Cutting a C₂₄H₁₆ hydrocarbon with five hexagons into fragments: lower bounds in the extended Hubbard model

The molecule is C₂₄H₁₆, with the SMILES C=C1C=C(C2=CC=CC=C2)C2=CC=CC3=CC4=CC=CC=C4C1=C32. Its 24 carbons, numbered in that order, have one π orbital each, and the 28 bonds are 1–2–…–10, 11–12–…–24, 2–23, 4–11, 5–10, 11–24, 15–24 and 17–22. The Hamiltonian is H = −Σ tᵢⱼhᵢⱼ + U Σ nᵢ↑nᵢ↓ + V Σ (nᵢ − 1)(nⱼ − 1), where hᵢⱼ = Σσ (c†ᵢσ cⱼσ + h.c.) hops along a bond. The hopping tᵢⱼ is 1.1 on 1–2 and 3–4, 0.9 on 2–3, 2–23, 4–5 and 4–11, and 1 on the other bonds, with U = 3 and V = 1 on the bonds.

We bound E₀, the lowest energy of this finite lattice model with 24 π electrons, using interacting pieces of at most six atoms.

Bounds are rounded outwards (lower ones down, upper ones up, after a tiny safety margin that can shift even round values). Gaps and percentages come from the printed numbers.

From above, the best determinant found, which breaks spin symmetry with |n↑ − n↓| up to 0.58, gives −20.402 and a matrix-product state of bond dimension 300 gives E₀ ≤ −22.332, with a hopping energy of −31.2. For a lower bound, put xᵢ = nᵢ − 1 and qᵢ = xᵢ²/2. Since Σxᵢ = 0, the on-site terms equal 3Σqᵢ. If H is cut into pieces, E₀ is at least the sum of their lowest eigenvalues, each taken over all electron numbers N and spins S (Anderson's bound).

Start with the bonds. Each term is shared equally among those of the 28 pieces that contain it. Like pieces share a row.

piece | how many | N, S | energy ≥
−1.1h₁₂ + 3q₁ + q₂ + x₁x₂ | 1 | 2, 0 | −1.7562
−0.9h₂₃ + q₂ + 1.5q₃ + x₂x₃ | 1 | 2, 0 | −1.6794
−0.9h₂,₂₃ + q₂ + q₂₃ + x₂x₂₃ | 3 | 2, 0 | −1.8001
−1.1h₃₄ + 1.5q₃ + q₄ + x₃x₄ | 1 | 2, 0 | −2.0786
−h₅₆ + q₅ + (3/2)q₆ + x₅x₆ | 8 | 2, 0 | −1.8790
−h₆₇ + (3/2)(q₆ + q₇) + x₆x₇ | 9 | 2, 0 | −1.7656
−h₁₁,₂₄ + q₁₁ + q₂₄ + x₁₁x₂₄ | 5 | 2, 0 | −2.0001

So E₀ ≥ −1.7562 − 1.6794 − 3×1.8001 − 2.0786 − 8×1.8790 − 9×1.7656 − 5×2.0001 = −51.8374. The pieces' ground states disagree: ⟨q₂⟩ is 0.195 in {1, 2} but 0.250 in {2, 23} (the symmetry-averaged trial state has 0.186). Moving a little of a term to the piece where it contributes the higher energy raises the sum.

The next table tunes the shares, then adds a free-electron piece that spans the whole graph (its minimum is −Σ|one-electron levels|), and then lets overlapping pieces trade terms Sᵢ·Sⱼ, xᵢxⱼ and longer hops that cancel in the sum. A piece that lies inside a larger one is dropped. A linking piece is a bond that those rings miss, with its neighbours if that makes at most six.

pieces | how many | atoms in each | equal | tuned | free piece | trades | gap/hopping energy | seconds
bonds | 28 | 2 | −51.84 | −51.75 | −31.98 | −31.98 | 31% | 4.1
stars (an atom and its neighbours) | 23 | 3–4 | −29.40 | −25.97 | −25.81 | −25.72 | 11% | 7.8
connected triples | 41 | 3 | −33.11 | −30.25 | −27.37 | −27.17 | 16% | 13
hexagons with linking pieces | 7 | 4–6 | −27.44 | −26.37 | −25.23 | −25.01 | 8.6% | 29
connected sets of four | 70 | 4 | −33.66 | −25.67 | −25.54 | −24.65 | 7.4% | 160
bonds with all their neighbours | 27 | 4–6 | −29.52 | −25.27 | −25.17 | −23.81 | 4.7% | 110

For the bonds with all their neighbours, the three steps remove 59%, 1% and 19% of the equal shares' gap. The connected sets of four end above the hexagons with linking pieces, although the latter have up to six atoms.

Here is a whole certificate on the hexagons with linking pieces, with the shares from the column “free piece” rounded. A piece's slack is its mean in the trial state less its bound.

piece | copies | N, S | energy ≥ | slack
−h₁₂ − 0.6h₂₃ − 0.5h₂,₂₃ + 3(q₁ + q₂) + 0.1q₃ + 0.3q₂₃ + x₁x₂ + x₂x₂₃ + 0.6x₂x₃ | 1 | 3, 1/2 or 5, 1/2 | −1.772 | 0.153
−0.1(h₂₃ + h₄,₁₁ + h₁₁,₂₄ + h₂₃,₂₄) − 0.3h₃₄ + 1.6q₃ + 0.1q₄ + 0.6q₁₁ + 0.2q₂₃ + 0.8q₂₄ + 0.4x₂x₃ + 0.2(x₃x₄ + x₄x₁₁ + x₂₃x₂₄) + 0.3x₁₁x₂₄ | 1 | 5, 1/2 or 7, 1/2 | −0.593 | 0.226
−0.6h₃₄ − 0.7h₄₅ − 0.4(h₄,₁₁ + h₅₆ + h₅,₁₀) + 1.3q₃ + 2.9q₄ + 2.5q₅ + 0.1(q₆ + q₁₀) + 0.2q₁₁ + 0.8(x₃x₄ + x₄x₁₁) + x₄x₅ + 0.4(x₅x₆ + x₅x₁₀) | 1 | 5, 1/2 or 7, 1/2 | −2.013 | 0.292
−0.5(h₅₆ + h₅,₁₀) − (h₆₇ + h₇₈ + h₈₉ + h₉,₁₀) + 0.5q₅ + 2.9(q₆ + q₁₀) + 3(q₇ + q₈ + q₉) + 0.6(x₅x₆ + x₅x₁₀) + x₆x₇ + x₇x₈ + x₈x₉ + x₉x₁₀ | 1 | 6, 0 | −4.456 | 0.107
−0.6h₁₁,₁₂ − 0.2h₁₁,₂₄ − 0.9h₁₂,₁₃ − h₁₃,₁₄ − 0.5h₁₄,₁₅ + 2.2q₁₁ + 3(q₁₂ + q₁₃ + q₁₄) + 1.7q₁₅ + 0.9q₂₄ + x₁₁x₁₂ + x₁₂x₁₃ + x₁₃x₁₄ + x₁₄x₁₅ + 0.7(x₁₁x₂₄ + x₁₅x₂₄) | 1 | 6, 0 | −2.548 | 0.416
−0.4h₁₅,₁₆ − 0.2(h₁₅,₂₄ + h₁₇,₂₂ + h₂₂,₂₃) − 0.3(h₁₆,₁₇ + h₂₃,₂₄) + 1.3(q₁₅ + q₂₄) + 3q₁₆ + 1.1q₁₇ + q₂₂ + 2.5q₂₃ + x₁₅x₁₆ + x₁₆x₁₇ + x₂₂x₂₃ + 0.3x₁₅x₂₄ + 0.8x₂₃x₂₄ | 1 | 6, 0 | −1.051 | 0.646
−0.5(h₁₇,₁₈ + h₂₁,₂₂) − 0.1h₁₇,₂₂ − (h₁₈,₁₉ + h₁₉,₂₀) − 0.8h₂₀,₂₁ + 1.9q₁₇ + 3(q₁₈ + q₁₉ + q₂₀ + q₂₁) + 2q₂₂ + x₁₇x₁₈ + x₁₇x₂₂ + x₁₈x₁₉ + x₁₉x₂₀ + x₂₀x₂₁ + x₂₁x₂₂ | 1 | 6, 0 | −3.152 | 0.432
−0.1(h₁₂ + h₅₆ + h₅,₁₀ + h₁₂,₁₃) − 0.2(h₂₃ + h₃₄ + h₄₅ + h₂₀,₂₁) − 0.4(h₂,₂₃ + h₄,₁₁ + h₁₁,₁₂) − 0.7(h₁₁,₂₄ + h₁₆,₁₇ + h₁₇,₂₂) − 0.5(h₁₄,₁₅ + h₁₇,₁₈ + h₂₁,₂₂) − 0.6(h₁₅,₁₆ + h₂₃,₂₄) − 0.8(h₁₅,₂₄ + h₂₂,₂₃) | 1 | free | −9.772 | 0.752

So E₀ ≥ −1.772 − 0.593 − 2.013 − 4.456 − 2.548 − 1.051 − 3.152 − 9.772 = −25.357. The slacks add up to 3.024, which is this certificate's gap up to rounding, and 25% of that lies in the free piece. The best entry in the table of all the cuts gives −23.81 ≤ E₀ ≤ −22.332.